Three qubits on a triangle with Heisenberg exchange, and one mode with anisotropic coupling

With Pauli matrices X, Y, Z and an untruncated oscillator a, in units of a's quantum,
H = 0.5(Z₁ + Z₂ + Z₃) + X₁X₂ + Y₁Y₂ + Z₁Z₂ + X₁X₃ + Y₁Y₃ + Z₁Z₃ + X₂X₃ + Y₂Y₃ + Z₂Z₃ + a†a + [(0.4(X₁ − X₃) − 0.2i(Y₁ − Y₃))a† + h.c.].
Bound the ground energy E from below, by sums of squares and by constraints on the ground state's moments.

Bounds are rounded outwards (lower ones down, upper ones up). Gaps and percentages come from the printed numbers, unless stated otherwise.

H is real and commutes with Z₁Z₂Z₃(−1)^(a†a) and the relabelling (3 → 1, 1 → 3, a → −a). A Ritz state with up to 8 quanta gives E ≤ −3.66757373, which is S ≈ 0.168 below the uncoupled level at −3.500. Dropping the square A†A with A = 0.4(X₁ − X₃) − 0.2i(Y₁ − Y₃) + a leaves −0.4 + 0.34(Z₁ + Z₃) + 0.5Z₂ + X₁X₂ + Y₁Y₂ + Z₁Z₂ + Z₁Z₃ + X₂X₃ + Y₂Y₃ + Z₂Z₃ + 1.32X₁X₃ + 1.08Y₁Y₃, so E ≥ −4.3000, a gap of 3.8 S.

Any other squares A†A may be dropped too, if what remains acts on the qubits alone. Letting A combine a, a† and qubit operators of the same symmetry gives −3.6817, closing 98% of that gap. Further terms in A, the best pair first, with the runners-up in brackets:
Z₁Z₂Z₃a and Z₁Z₂Z₃a†: −3.6688, 99.8% closed (in their place, the pair with Y₁Y₃a would reach about −3.6688 and that with Z₁Z₃a −3.6700).

Pruned and rounded, such a certificate is H = R + Σ Qᵢⱼvᵢ†vⱼ, with Q positive semidefinite and given by its lower triangle:
v = (X₁ − X₃, i(Y₁ − Y₃), i(Y₁Z₂ − Z₂Y₃), i(Y₁Z₃ − Z₁Y₃), X₁Z₂Z₃ − Z₁Z₂X₃, a, a†, Z₁Z₂Z₃a),
Q = [0.243; −0.09, 0.06; −0.189, 0.055, 0.158; −0.201, 0.058, 0.167, 0.178; 0.094, 0.008, −0.1, −0.106, 0.11; 0.261, −0.221, −0.127, −0.135, −0.106, 0.881; 0.139, −0.021, −0.127, −0.135, 0.106, 0, 0.118; 0, 0, 0, 0, 0, 0, 0, 0.001].
Expanding reproduces H's terms with oscillators, here up to adjoints and relabelling:
X₁a: 0.261 + 0.139 = 0.4
iY₁a: 0.221 − 0.021 = 0.2
a†a: 0.881 + 0.118 + 0.001 = 1
iY₁Z₂a: 0.127 − 0.127 = 0
iY₁Z₃a: 0.135 − 0.135 = 0
X₁Z₂Z₃a: −0.106 + 0.106 = 0
What remains is R = −1.616 + 0.204(Z₁ + Z₃) + 0.28Z₂ + X₁X₂ + Y₁Y₂ + X₂X₃ + Y₂Y₃ − 0.112(Z₁Z₂ + Z₂Z₃) + 1.442X₁X₃ + 0.852Y₁Y₃ − 0.204Z₁Z₃ + 0.032(X₁Z₂X₃ + Z₁Z₂Z₃) + 0.22Y₁Z₂Y₃, whose lowest eigenvalue gives E ≥ −3.714. This short version closes 93% of the first gap.

Allowing every A that is linear in the oscillator is the same as minimizing ⟨H⟩ over moments of degree 2 with all ⟨A†A⟩ ≥ 0, and gives −3.6688. An eigenstate also has ⟨[H, O]⟩ = 0, which that optimum violates. Of the most violated cases, these four gain most, with shares from unrounded bounds:
[H, X₁Z₂a] = −0.4Z₂ − 0.2Z₁Z₂ + 0.4X₁Z₂X₃ − 0.2iX₁Z₂Y₃ + 2i(Y₁a − Y₂a) − X₁Z₂a + iY₁Z₂a + 2i(X₁X₂Y₃a − X₁Y₂X₃a + Y₁Z₂Z₃a − Z₁Z₂Y₃a) + 0.4(Z₁Z₂a² − Z₁Z₂a†a) has the mean −0.0093. Imposed alone, it closes 2.2% of what is left.
[H, X₁a] = −0.4 − 0.2Z₁ + 0.4X₁X₃ − 0.2iX₁Y₃ − X₁a + iY₁a + 2i(Y₁Z₂a − Z₁Y₂a + Y₁Z₃a − Z₁Y₃a) + 0.4(Z₁a² − Z₁a†a) has the mean 0.0093. Imposed alone, it closes 2.2% of what is left.
[H, iY₁Z₂Z₃a] = −0.2Z₂Z₃ − 0.2iY₁Z₂X₃ − 0.4(Y₁Z₂Y₃ + Z₁Z₂Z₃) + 2(X₁Z₂a + X₁Z₃a − X₂Z₃a − Z₂X₃a) + X₁Z₂Z₃a − iY₁Z₂Z₃a + 0.4i(Y₁Z₂X₃a² − Y₁Z₂X₃a†a) − 0.8(Y₁Z₂Y₃a² + Y₁Z₂Y₃a†a + Z₁Z₂Z₃a² + Z₁Z₂Z₃a†a) has the mean −0.0093. Imposed alone, it closes under 1% of what is left.
[H, iY₁Z₃a] = −0.2Z₃ − 0.2iY₁X₃ − 0.4(Y₁Y₃ + Z₁Z₃) + 2(X₁a − X₃a) + X₁Z₃a − iY₁Z₃a + 2(X₁Z₂Z₃a + Y₁X₂Y₃a − Y₁Y₂X₃a − Z₁X₂Z₃a) + 0.4i(Y₁X₃a² − Y₁X₃a†a) − 0.8(Y₁Y₃a² + Y₁Y₃a†a + Z₁Z₃a² + Z₁Z₃a†a) has the mean 0.0093. Imposed alone, it closes under 1% of what is left.
A ground state has ⟨O†[H, O]⟩ ≥ 0 as well, since O cannot lower its energy. One case limits the fourth moment:
O = a²: ⟨0.8(X₁a†²a − X₃a†²a) − 0.4i(Y₁a†²a − Y₃a†²a) + 2a†²a²⟩ ≤ 0.

In the table O runs over the products whose commutator fits the degree, and ⟨Oᵢ†[H, Oⱼ]⟩ is a positive matrix. A row keeps the bound from a subset of its constraints if that came out higher.
constraints | moments | lower bound | gap/S | time
degree 2: squares | 59 | −3.6688 | 0.0073 | 10 ms
and [H, O] | 59 | −3.667594 | 1.2e-4 | 10 ms
and O†[H, O] | 59 | −3.667589 | 9.1e-5 | 0.1 s
degree 4: squares alone | 137 | −3.6688 | 0.0073 | 70 ms
and O†[H, O] for O = a² | 137 | −3.667584 | 6.1e-5 | 60 ms
and [H, O] | 137 | −3.66757388 | 8.9e-7 | 80 ms
and O†[H, O] | 137 | −3.66757388* | 8.9e-7 | 1 s
*Proved, but the solver was too inaccurate to tell whether these constraints give more.
Squares of degree 4 alone gain nothing, as their quartic terms cannot cancel. The solver's residuals are bounded with the ground state's ‖aᵏψ‖ ≤ 1.2ᵏ, which follows from taking those powers for O. Maximizing ⟨H⟩ under the last row's constraints gives E ≤ −3.667552 with no trial state.

With ⟨H⟩ held below the Ritz bound, the sixth row encloses these moments of the equal mixture of ground states:
moment | first row's optimum (uncertified) | proved
⟨Z₁⟩ | 0.002 | [0.0018, 0.0019]
⟨Z₂⟩ | −0.990 | [−0.9907, −0.9906]
⟨X₁X₂⟩ | −0.001 | [−0.0007, −0.0006]
⟨Y₁Y₂⟩ | −0.029 | [−0.0284, −0.0283]
⟨Z₁Z₂⟩ | −0.002 | [−0.0019, −0.0018]
⟨X₁X₃⟩ | −0.990 | [−0.9905, −0.9904]
⟨Y₁Y₃⟩ | −0.902 | [−0.9048, −0.9047]
⟨Z₁Z₃⟩ | −0.912 | [−0.9141, −0.9140]
⟨X₁a⟩ | −0.249 | [−0.2427, −0.2426]